Density-matrix bounds for methyl nitrite (CH₃ONO) as the N–O1 bond stretches, (8e, 7o)

The model geometry is Cs, with these bond lengths in Å: C–O1 1.42; N–O1 1.33; N–O2 1.20; C–H1 1.09; C–H2, C–H3 1.09. Angles: N–O1–C 119°, O2–N–O1 117°, H1–C–O1 106°, H2–C–O1 110°. Dihedrals: H2–C–O1–N −60°, O2–N–O1–C 0°, N–O1–C–H1 180°. From there N–O1 is set to r = 1.1, 1.33, 1.6, 1.9, 2.3, 2.7 and 3.3 Å, the pieces moving rigidly. At each point H is the Coulomb Hamiltonian of 8 electrons in the 7 natural orbitals of a ¹A′ CASSCF/cc-pVDZ solution, with 12 inner orbitals (11 a′, 1 a″) kept full. This finite model is defined by its integrals in double precision, and its lower bounds say nothing about the continuum.

Orbitals at 1.33 Å (Cs labels; main atomic weights):
1 (a″): π(N–O1); O1 2p 84%, N 2p 14%
2 (a′): σ(N–O2); O2 2p 47%, N 2p 42%
3 (a′): σ(N–O1); O1 2p 50%, N 2p 35%
4 (a″): π(N–O2); O2 2p 64%, N 2p 30%
5 (a″): π*(N–O); N 2p 54%, O2 2p 34%
6 (a′): σ*(N–O); N 2p 30%, O1 2p 25%, N 2s 21%
7 (a′): σ*(N–O2); N 2p 48%, O2 2p 23%

E(r) is H's lowest singlet eigenvalue, in millihartree (mEh) from −243.682 hartree. The correlation energy will mean its depth below the restricted Hartree–Fock solution of H that is reached from Φ, the closed-shell determinant of these orbitals with most weight in that state. How do the lower bounds hold up along this path, and do MP2 or coupled cluster fall below them?

Energy bounds are rounded outwards (lower ones down, upper ones up), and MP2, CCSD and CCSD(T) energies towards E. The bounds' gaps, and the percentages that follow, come from the printed numbers.

⟨H⟩ is linear in the one- and two-electron density matrices (the moments), so its minimum under conditions that every state obeys is a lower bound, here certified in interval arithmetic. The minimizing moments are called the optimum. With annihilators a, occupations n = a†a and their total N, ⟨B†B⟩ ≥ 0 for any linear combination B of monomials aa (D), a†a† (Q) or a†a (G). For aaa (T1) or a†aa (T2), the three-electron terms cancel in ⟨B†B + BB†⟩ ≥ 0. The moments are spin-invariant, and obey the sum rules ⟨X(N − 8)⟩ = ⟨XS_z⟩ = 0 for X = 1 or a†a.

Full CI gives the trial state Ψ (¹A′), which is numerically exact, so the gaps below are the lower bounds' own slack.
r | natural occupations | weight of Φ | correlation energy | E ≤
1.1 Å | 1.99 1.99 1.97 1.95 0.07 0.03 0.01 | 0.95 | 112 | −58.384
1.33 Å | 1.99 1.97 1.97 1.93 0.08 0.04 0.02 | 0.93 | 131 | −132.932
1.6 Å | 1.98 1.97 1.92 1.91 0.10 0.09 0.03 | 0.90 | 151 | −115.872
1.9 Å | 1.98 1.97 1.91 1.76 0.24 0.10 0.03 | 0.82 | 183 | −90.755
2.3 Å | 2.00 1.97 1.91 1.44 0.56 0.09 0.03 | 0.68 | 242 | −79.430
2.7 Å | 2.00 1.97 1.91 1.22 0.78 0.09 0.03 | 0.58 | 292 | −77.483
3.3 Å | 2.00 1.97 1.91 1.08 0.92 0.09 0.03 | 0.51 | 340 | −76.631

Lower bounds, with each gap as a share of the correlation energy:
r | DQ | DQG | DQG+T1 | DQG+T1+T2
1.1 Å | −371 (279%) | −65.07 (6.0%) | −60.82 (2.2%) | −58.799 (0.37%)
1.33 Å | −514 (291%) | −140.59 (5.8%) | −136.05 (2.4%) | −133.519 (0.45%)
1.6 Å | −543 (283%) | −124.22 (5.5%) | −119.49 (2.4%) | −116.520 (0.43%)
1.9 Å | −547 (249%) | −98.57 (4.3%) | −93.98 (1.8%) | −91.275 (0.28%)
2.3 Å | −563 (200%) | −86.04 (2.7%) | −81.98 (1.1%) | −79.825 (0.16%)
2.7 Å | −585 (174%) | −83.61 (2.1%) | −79.69 (0.76%) | −77.847 (0.12%)
3.3 Å | −616 (159%) | −82.62 (1.8%) | −78.545 (0.56%) | −77.012 (0.11%)
mean seconds | 0.1 | 0.2 | 0.5 | 3.2

Next is the DQG optimum, uncertified. An eigenvalue is the least value of a condition's mean square over B with coefficients of norm 1 (– if above −10⁻⁵). At 2.7 Å and 3.3 Å another singlet is so close that the optimum may resemble a mixture of states.
r | DQG gap | largest difference from Ψ's occupations | T1 eigenvalue | T2 eigenvalue | gap closed by T1
1.1 Å | 6.686 | 0.0064 | −0.0037 | −0.0053 | 64%
1.33 Å | 7.658 | 0.0098 | −0.0064 | −0.0084 | 59%
1.6 Å | 8.348 | 0.014 | −0.0077 | −0.011 | 57%
1.9 Å | 7.815 | 0.017 | −0.0096 | −0.019 | 59%
2.3 Å | 6.61 | 0.017 | −0.014 | −0.026 | 61%
2.7 Å | 6.127 | 0.016 | −0.016 | −0.027 | 64%
3.3 Å | 5.989 | 0.016 | −0.015 | −0.027 | 68%

At 1.33 Å, Ψ has the leading weights |2222000⟩ 0.929, |2220200⟩ 0.027, |2121101⟩ 0.0067 (digits are occupations of that point's natural orbitals, in order). The DQG optimum violates T2, for example on orbitals 3 [σ(N–O1)], 6 [σ*(N–O)] and 7 [σ*(N–O2)]. Take B₁ = a†₆↓a₇↑a₃↑ and B₂ = a†₆↓a₆↑a₃↑ (braces are anticommutators).
rounded mean of | Ψ | DQG
{B₁†, B₁} = n₃↑(1−n₆↓)n₇↑ + (1−n₃↑)n₆↓(1−n₇↑) = n₆↓ − n₃↑n₆↓ + n₃↑n₇↑ − n₆↓n₇↑ | 0.0118 | 0.0079
{B₂†, B₂} = n₃↑n₆↑(1−n₆↓) + (1−n₃↑)(1−n₆↑)n₆↓ | 0.0056 | 0.0020
{B₁†, B₂} = [n₃↑(1−n₆↓) − (1−n₃↑)n₆↓]a†₇↑a₆↑ = (n₃↑ − n₆↓)a†₇↑a₆↑ | 0.0072 | 0.0062
In the last column the cross term's size exceeds the Cauchy–Schwarz limit √(0.0079×0.0020) = 0.0040. For B = B₁ − B₂, ⟨B†B + BB†⟩ = 0.0079 + 0.0020 − 2×0.0062 = −0.0025, against 0.0030 in Ψ. Alone, this 2×2 block gives E ≥ −140.37, closing 2.9% of the gap.

That optimum also violates T1, for example on orbitals 2 [σ(N–O2)], 6 [σ*(N–O)] and 7 [σ*(N–O2)]. Take B₁ = a₆↓a₆↑a₂↑ and B₂ = a₇↑a₆↓a₂↑.
rounded mean of | Ψ | DQG
{B₁†, B₁} = n₂↑n₆↑n₆↓ + (1−n₂↑)(1−n₆↑)(1−n₆↓) = 1 − n₂↑ − n₆↑ − n₆↓ + n₂↑n₆↑ + n₂↑n₆↓ + n₆↑n₆↓ | 0.0119 | 0.0071
{B₂†, B₂} = n₂↑n₆↓n₇↑ + (1−n₂↑)(1−n₆↓)(1−n₇↑) | 0.0055 | 0.0025
{B₁†, B₂} = −[n₂↑n₆↓ − (1−n₂↑)(1−n₆↓)]a†₆↑a₇↑ = (1 − n₂↑ − n₆↓)a†₆↑a₇↑ | 0.0071 | 0.0062
In the last column the cross term's size exceeds the Cauchy–Schwarz limit √(0.0071×0.0025) = 0.0042. For B = B₁ − B₂, ⟨B†B + BB†⟩ = 0.0071 + 0.0025 − 2×0.0062 = −0.0028, against 0.0032 in Ψ. Alone, this 2×2 block gives E ≥ −140.50, closing 1.2% of the gap.

At 1.6 Å, where the DQG gap is largest in mEh, Ψ has the leading weights |2222000⟩ 0.898, |2220020⟩ 0.032, |2202200⟩ 0.031. The DQG optimum violates T1, for example on orbitals 2 [σ(N–O2)], 3 [π(N–O2)], 5 [π*(N–O2)] and 7 [σ*(N–O2)]. Take B₁ = a₅↓a₅↑a₂↑ and B₂ = a₇↑a₅↑a₃↓.
rounded mean of | Ψ | DQG
{B₁†, B₁} = n₂↑n₅↑n₅↓ + (1−n₂↑)(1−n₅↑)(1−n₅↓) = 1 − n₂↑ − n₅↑ − n₅↓ + n₂↑n₅↑ + n₂↑n₅↓ + n₅↑n₅↓ | 0.0394 | 0.0426
{B₂†, B₂} = n₃↓n₅↑n₇↑ + (1−n₃↓)(1−n₅↑)(1−n₇↑) | 0.0046 | 0.0012
{B₁†, B₂} = [n₅↑ + (1−n₅↑)]a†₂↑a†₅↓a₇↑a₃↓ = a†₂↑a†₅↓a₇↑a₃↓ | 0.0112 | 0.0122
In the last column the cross term's size exceeds the Cauchy–Schwarz limit √(0.0426×0.0012) = 0.0071. For B = B₁ − 3B₂, ⟨B†B + BB†⟩ = 0.0426 + 9×0.0012 − 6×0.0122 = −0.0198, against 0.0136 in Ψ. Alone, this 2×2 block gives E ≥ −123.98, closing 2.9% of the gap.

That optimum also violates T2, for example on orbitals 2 [σ(N–O2)], 4 [σ(N–O1)], 6 [σ*(N–O1)] and 7 [σ*(N–O2)]. Take B₁ = a†₂↓a₆↑a₂↑ and B₂ = a†₄↓a₇↑a₂↑.
rounded mean of | Ψ | DQG
{B₁†, B₁} = n₂↑(1−n₂↓)n₆↑ + (1−n₂↑)n₂↓(1−n₆↑) = n₂↓ − n₂↑n₂↓ + n₂↑n₆↑ − n₂↓n₆↑ | 0.0072 | 0.0056
{B₂†, B₂} = n₂↑(1−n₄↓)n₇↑ + (1−n₂↑)n₄↓(1−n₇↑) | 0.0015 | −0.0005
{B₁†, B₂} = −[n₂↑ + (1−n₂↑)]a†₄↓a†₆↑a₇↑a₂↓ = −a†₄↓a†₆↑a₇↑a₂↓ | 0.0000 | −0.0038
The last column's −0.0005 for B₂ is already impossible, and the cross term makes it worse. For B = B₁ + 2B₂, ⟨B†B + BB†⟩ = 0.0056 − 4×0.0005 − 4×0.0038 = −0.0116, against 0.0132 in Ψ. Alone, this 2×2 block gives E ≥ −124.16, closing 0.7% of the gap.

At 3.3 Å, Ψ has the leading weights |2222000⟩ 0.508, |2220200⟩ 0.434, |2202020⟩ 0.018. The DQG optimum violates T1, for example on orbitals 3 [π(N–O2)], 4 [σ(N–O1)], 5 [σ*(N–O1)] and 6 [π*(N–O2)]. Take B₁ = a₅↓a₅↑a₃↑ and B₂ = a₆↓a₅↑a₄↑.
rounded mean of | Ψ | DQG
{B₁†, B₁} = n₃↑n₅↑n₅↓ + (1−n₃↑)(1−n₅↑)(1−n₅↓) = 1 − n₃↑ − n₅↑ − n₅↓ + n₃↑n₅↑ + n₃↑n₅↓ + n₅↑n₅↓ | 0.463 | 0.465
{B₂†, B₂} = n₄↑n₅↑n₆↓ + (1−n₄↑)(1−n₅↑)(1−n₆↓) | 0.002 | 0.001
{B₁†, B₂} = [n₅↑ + (1−n₅↑)]a†₃↑a†₅↓a₆↓a₄↑ = a†₃↑a†₅↓a₆↓a₄↑ | 0.022 | 0.062
In the last column the cross term's size exceeds the Cauchy–Schwarz limit √(0.465×0.001) = 0.022. For B = B₁ − 5B₂, ⟨B†B + BB†⟩ = 0.465 + 25×0.001 − 10×0.062 = −0.130, against 0.293 in Ψ. Alone, this 2×2 block, the better of two tried, gives E ≥ −82.49, closing 2.2% of the gap.

MP2, CCSD (iterated from the CISD amplitudes) and CCSD(T) are floating-point values for the same H, on the restricted Hartree–Fock solution that Φ relaxes to.
r | HOMO–LUMO gap (hartree) | MP2 | CCSD | CCSD(T)
1.1 Å | 0.77 | −41.0 | −56.1 | −57.75
1.33 Å | 0.71 | −110.6 | −130.0 | −132.00
1.6 Å | 0.64 | −83.9 | −111.9 | −114.16
1.9 Å | 0.53 | −40.2 | −87.1 | −88.80
2.3 Å | 0.34 | −0.7 | −78.43 | −79.12
2.7 Å | 0.25 | 8.9 | −76.91 | −77.312
3.3 Å | 0.18 | −17.3 | −76.11 | −76.36
All the values shown lie above the upper bounds, and so above E.

One point's lower bound and another's upper bound enclose E(3.3 Å) − E(1.33 Å), which the trial energies put at 56.301.
conditions | at least | at most | width over that
DQG | −82.62 − (−132.932) = 50.312 | −76.631 − (−140.59) = 63.959 | 24%
DQG+T1 | −78.545 − (−132.932) = 54.387 | −76.631 − (−136.05) = 59.419 | 8.9%
DQG+T1+T2 | −77.012 − (−132.932) = 55.92 | −76.631 − (−133.519) = 56.888 | 1.7%
DQG proves that 1.33 Å is the lowest of these points in this orbital space, whereas DQ cannot rule out 1.1 Å, 1.6 Å, 1.9 Å, 2.3 Å, 2.7 Å or 3.3 Å.